Lower bounds from smaller clusters, for charges (+2, −1, −1, −2, +2) of masses (3, 2, 2, 2, 1) in a plane

Five point charges move in a continuous plane, with H = Σ pᵢ²/2mᵢ + Σᵢ<ⱼ qᵢqⱼ/rᵢⱼ and ħ = 1. Particles 1 to 5 have charges +2, −1, −1, −2, +2 and masses 3, 2, 2, 2, 1. E is the bottom of the spectrum, at zero total momentum, with identical particles symmetric in space. Labels such as 12 name groups of particles. Bound E by splitting H.

Bounds are rounded outwards (lower ones down, upper ones up), with each ν in the sums over pairs rounded down. Gaps, and percentages of them, come from the printed numbers.

If H is split into pieces, E is at least the sum of their ground energies. An attraction −g/r with kinetic energy νk²/2, where the momentum k is conjugate to the separation, has the ground energy −2g²/ν. An isolated pair has ν = 1/mᵢ + 1/mⱼ:
attracting pairs | g | ν | energy alone
12, 13 | 2 | 5/6 | −9.6
14 | 4 | 5/6 | −38.4
25, 35 | 2 | 1.5 | −16/3
45 | 4 | 1.5 | −64/3

Drop the repulsions (15, 23, 24, 34) and divide each particle's kinetic energy equally among its attractions. Rounded down, the pairs get ν₁₂ = ν₁₃ = ν₁₄ = 0.3611; ν₂₅ = ν₃₅ = ν₄₅ = 7/12, so E ≥ −2[2 × 4/0.3611 + 16/0.3611 + 2 × 4/(7/12) + 16/(7/12)] ≥ −215.22. Better, particle 1 gives 0.13 to 12, 0.14 to 13 and 0.73 to 14; 2 gives 0.62 to 12 and 0.38 to 25; 3 gives 0.62 to 13 and 0.38 to 35; 4 gives 0.93 to 14 and 0.07 to 45; 5 gives 0.16 to 25, 0.16 to 35 and 0.68 to 45. Then ν₁₂ = 0.3533; ν₁₃ = 0.3566; ν₁₄ = 17/24; ν₂₅ = ν₃₅ = 0.35; ν₄₅ = 0.715, and E ≥ −2[4/0.3533 + 4/0.3566 + 16/(17/24) + 2 × 4/0.35 + 16/0.715] ≥ −180.73.

At zero total momentum p₁ can be eliminated, and any combination Σcₙpₙ with cⱼ − cᵢ = 1 (and c₁ = 0) is conjugate to the separation of i and j. A semidefinite program picks
k₁₂ = p₂ + 0.234p₃ + 0.174p₄ + 0.314p₅, ν₁₂ = 0.534
k₁₃ = 0.234p₂ + p₃ + 0.174p₄ + 0.314p₅, ν₁₃ = 0.534
k₁₄ = 0.36p₂ + 0.36p₃ + p₄ + 0.554p₅, ν₁₄ = 0.743
k₂₅ = −0.482p₂ + 0.057p₃ + 0.066p₄ + 0.518p₅, ν₂₅ = 0.637
k₃₅ = 0.057p₂ − 0.482p₃ + 0.066p₄ + 0.518p₅, ν₃₅ = 0.637
k₄₅ = 0.14p₂ + 0.14p₃ − 0.216p₄ + 0.784p₅, ν₄₅ = 1.068
To three decimals, Σνk² is 0.831p₂² + 0.831p₃² + 0.831p₄² + 1.332p₅² + 0.664p₂·p₃ + 0.664p₂·p₄ + 0.664p₂·p₅ + 0.664p₃·p₄ + 0.664p₃·p₅ + 0.665p₄·p₅, and twice the kinetic energy is 0.833p₂² + 0.833p₃² + 0.833p₄² + 1.333p₅² + 0.667p₂·p₃ + 0.667p₂·p₄ + 0.667p₂·p₅ + 0.667p₃·p₄ + 0.667p₃·p₅ + 0.667p₄·p₅. Unrounded, the latter minus the former is positive semidefinite. So E ≥ −2[2 × 4/0.534 + 16/0.743 + 2 × 4/0.637 + 16/1.068] ≥ −128.12.

A triple can also keep part of a repulsion. Each takes a positive part of the kinetic form, which fixes its three ν (rounded here, with their shares of the isolated values; the rest of each is spent in triples that lack that pair). Its energy is at least inf (hφ)/φ for its Hamiltonian h and any φ > 0 (Barta). Here log φ is a polynomial of 255 terms in compactified distances, and Bernstein expansions verify the infimum. With optimized shares:
124 (and likewise 134): potential −1.66/r₁₂ − 0.98/r₁₄ + 1.56/r₂₄, with ν₁₂ = 0.5238 (63%), ν₁₄ = 0.2025 (24%), ν₂₄ = 0.1948 (19%). Its pair 12 alone would have −10.52, and the triple is above −10.712.
125 (and likewise 135): potential −0.34/r₁₂ − 0.52/r₂₅ + 0.38/r₁₅, with ν₁₂ = 0.1593 (19%), ν₂₅ = 0.2700 (18%), ν₁₅ = 0.0264 (2.0%). Its pair 25 alone would have −2.003, and the triple is above −2.567, by a smaller φ of 71 terms.
145: potential −2.04/r₁₄ − 3.36/r₄₅ + 3.24/r₁₅, with ν₁₄ = 0.4165 (50%), ν₄₅ = 1.0312 (69%), ν₁₅ = 0.3700 (28%). Its pair 45 alone would have −21.90, and the triple is above −22.227.
235: potential −0.92/r₂₅ − 0.92/r₃₅ + 1/r₂₃, with ν₂₅ = 0.4411 (29%), ν₃₅ = 0.4411 (29%), ν₂₃ = 0.0527 (5.3%). Its pair 25 alone would have −3.838, and the triple is above −4.550.
245 (and likewise 345): potential −0.56/r₂₅ − 0.32/r₄₅ + 0.44/r₂₄, with ν₂₅ = 0.2730 (18%), ν₄₅ = 0.1334 (8.9%), ν₂₄ = 0.0393 (3.9%). Its pair 25 alone would have −2.297, and the triple is above −2.394.
No attraction goes to 123. So E ≥ −2 × 10.712 − 2 × 2.567 − 22.227 − 4.550 − 2 × 2.394 ≥ −58.13.

From above, 300 correlated Gaussians give E ≤ −48.01, in ball arithmetic. Relative to that energy:
pieces | E ≥ | gap | seconds
pairs, equal shares | −215.22 | 348% | –
pairs, tuned shares | −180.73 | 276% | –
pairs, mixed momenta | −128.12 | 167% | 0.06
triples | −58.13 | 21% | 430
Thus −58.13 ≤ E ≤ −48.01, from the row for triples. Triples close 87% of the gap that pairs leave.

The rest is uncertified. The triples' own trial energies add up to −56.85, so up to about 13% of their gap comes from bounding them, and the rest from the splitting. With the repulsions dropped, the best triples would give about −123. In the Gaussian state the repulsion is 16.2 (15), 3.18 (23) and 15.6 (24, 34), or 44% of the pairs' gap of 80.11. Each triple's mean in that state exceeds its bound. The last column is the loss, relative to |E|, of the best splitting without that triple and its copies.
triple | mean | excess, over all copies | loss without it
124 (×2) | −9.346 | 2.732 | 18%
125 (×2) | −1.512 | 2.110 | 2.4%
145 | −20.283 | 1.944 | 31%
235 | −3.086 | 1.464 | 2.5%
245 (×2) | −1.464 | 1.860 | 3.1%

The relaxations' optimal ⟨1/r⟩, beside the Gaussian state's:
pairs | coupling | pairs' optimum | triples' optimum | Gaussians
12, 13 | −2 | 15.0 | 7.8 | 4.65
14 | −4 | 21.5 | 14 | 17.7
15 | +4 | dropped | 3.5 | 4.04
23 | +1 | dropped | 2.8 | 3.18
24, 34 | +2 | dropped | 3.4 | 3.89
25, 35 | −2 | 12.6 | 6.5 | 5.03
45 | −4 | 15.0 | 8.1 | 5.34